Heisenberg chain of six spins with a uniform cavity mode

With Pauli matrices X, Y, Z, and no cut-off on the quanta, whose energy is the unit,
H = h + a†a + gV(a + a†), g = 0.2,
h = 0.25(X₁ + X₂ + X₃ + X₄ + X₅ + X₆) + 0.25(X₁X₂ + Y₁Y₂ + Z₁Z₂ + X₂X₃ + Y₂Y₃ + Z₂Z₃ + X₃X₄ + Y₃Y₄ + Z₃Z₄ + X₄X₅ + Y₄Y₅ + Z₄Z₅ + X₅X₆ + Y₅Y₆ + Z₅Z₆),
V = Z₁ + Z₂ + Z₃ + Z₄ + Z₅ + Z₆.
Enclose the lowest energy E.

Bounds are rounded outwards (lower ones down, upper ones up). Gaps come from the printed numbers.

h has the lowest level −2.502. With |A|² = A†A, dropping |a + gV|² leaves h − 0.04V² ≥ −2.589, where
V² = 6 + 2(Z₁Z₂ + Z₁Z₃ + Z₁Z₄ + Z₁Z₅ + Z₁Z₆ + Z₂Z₃ + Z₂Z₄ + Z₂Z₅ + Z₂Z₆ + Z₃Z₄ + Z₃Z₅ + Z₃Z₆ + Z₄Z₅ + Z₄Z₆ + Z₅Z₆).
The bound ignores the commutators
C = [h, V] = −0.5i(Y₁ + Y₂ + Y₃ + Y₄ + Y₅ + Y₆),
D = [V, C] = −X₁ − X₂ − X₃ − X₄ − X₅ − X₆,
C†C = 1.5 + 0.5(Y₁Y₂ + Y₁Y₃ + Y₁Y₄ + Y₁Y₅ + Y₁Y₆ + Y₂Y₃ + Y₂Y₄ + Y₂Y₅ + Y₂Y₆ + Y₃Y₄ + Y₃Y₅ + Y₃Y₆ + Y₄Y₅ + Y₄Y₆ + Y₅Y₆).

Eigenstates have ⟨[H, Va]⟩ = ⟨(C − V)a − gV²⟩ = 0. Adding cg times this and its adjoint turns the square into |a + g(1 − c)V − gcC|², and leaves h − g²[(1 + c²)V² − c(1 − c)D + c²C†C]. Its lowest level, a lower bound on E for any c, is at least −2.583 at c = 0.1, −2.581 at 0.15, −2.581 at 0.2, −2.581 at 0.25 and −2.582 at 0.3 (near the best of eleven values tried, 10 ms in all). For c = 0.2 the operator is
h − 0.0416V² + 0.0064D − 0.0016C†C = −0.252 + 0.2436(X₁ + X₂ + X₃ + X₄ + X₅ + X₆) + 0.25(X₁X₂ + X₂X₃ + X₃X₄ + X₄X₅ + X₅X₆) + 0.2492(Y₁Y₂ + Y₂Y₃ + Y₃Y₄ + Y₄Y₅ + Y₅Y₆) + 0.1668(Z₁Z₂ + Z₂Z₃ + Z₃Z₄ + Z₄Z₅ + Z₅Z₆) − 0.0008(Y₁Y₃ + Y₁Y₄ + Y₁Y₅ + Y₁Y₆ + Y₂Y₄ + Y₂Y₅ + Y₂Y₆ + Y₃Y₅ + Y₃Y₆ + Y₄Y₆) − 0.0832(Z₁Z₃ + Z₁Z₄ + Z₁Z₅ + Z₁Z₆ + Z₂Z₄ + Z₂Z₅ + Z₂Z₆ + Z₃Z₅ + Z₃Z₆ + Z₄Z₆).

The adiabatic bound works with the coordinate q = (a + a†)/2 instead. The zero-point energy of an oscillator of frequency κ gives a†a ≥ (1 − κ²)q² − (1 − κ)/2, and what is left can be minimized at each q. The lowest level of h + 0.4qV is concave in q, so it lies above its chords, and its slope is at most 2.4 in size. At q = 0, ±0.2, …, ±1.4 it is at least −2.502, −2.527, −2.596, −2.696, −2.815, −2.946, −3.085, −3.229. With κ = 0.65 the worst piece is −2.458 − 0.345q + 0.5775q² − 0.175, at q ≈ 0.299, so E ≥ −2.685. A finer and wider grid gives −2.664 at κ = 0.75, and a coherent state at q = 0 gives E ≤ −2.501.

Ritz gives −2.5561 with 1 quantum, −2.56109 with 2 and −2.5614277 with 4. From below, E ≥ x if every 64×64 pivot Fₙ = h + n − x − (n + 1)g²VFₙ₊₁⁻¹V is positive, where a completed square shows Fₙ ≥ n/2 for large n. With that and Ritz at 17 quanta, E is in [−2.5614283, −2.5614282] (70 ms). Relative to the shift from h's level (≈ 0.0594) the gaps are 46% (square), 33% (commutator) and 173% (adiabatic).

uncertified means | h | V² | D | C†C
lowest level at c = 0 | −2.50 | 2.32 | 1.97 | 0.42
at c = 0.2 | −2.49 | 2.33 | 1.97 | 0.42
Ritz state, with ⟨a†a⟩ ≈ 0.048 | −2.48 | 2.30 | 1.90 | 0.47

As g varies, with the lower bounds on the left:
g | square | commutator (c) | adiabatic (κ) | E | coherent state
0.05 | −2.508 | −2.507 (0.2) | −2.513 (0.98) | [−2.506, −2.505] | −2.501
0.1 | −2.523 | −2.521 (0.2) | −2.543 (0.92) | [−2.516, −2.515] | −2.501
0.15 | −2.550 | −2.545 (0.2) | −2.595 (0.85) | [−2.534, −2.533] | −2.501
0.2 | −2.589 | −2.581 (0.2) | −2.664 (0.75) | [−2.562, −2.561] | −2.501
0.3 | −2.714 | −2.698 (0.2) | −2.906 (0.3) | [−2.656, −2.655] | −2.535
0.4 | −4.628 | −4.627 (0.01) | −5.097 (0.05) | [−4.612, −4.611] | −4.607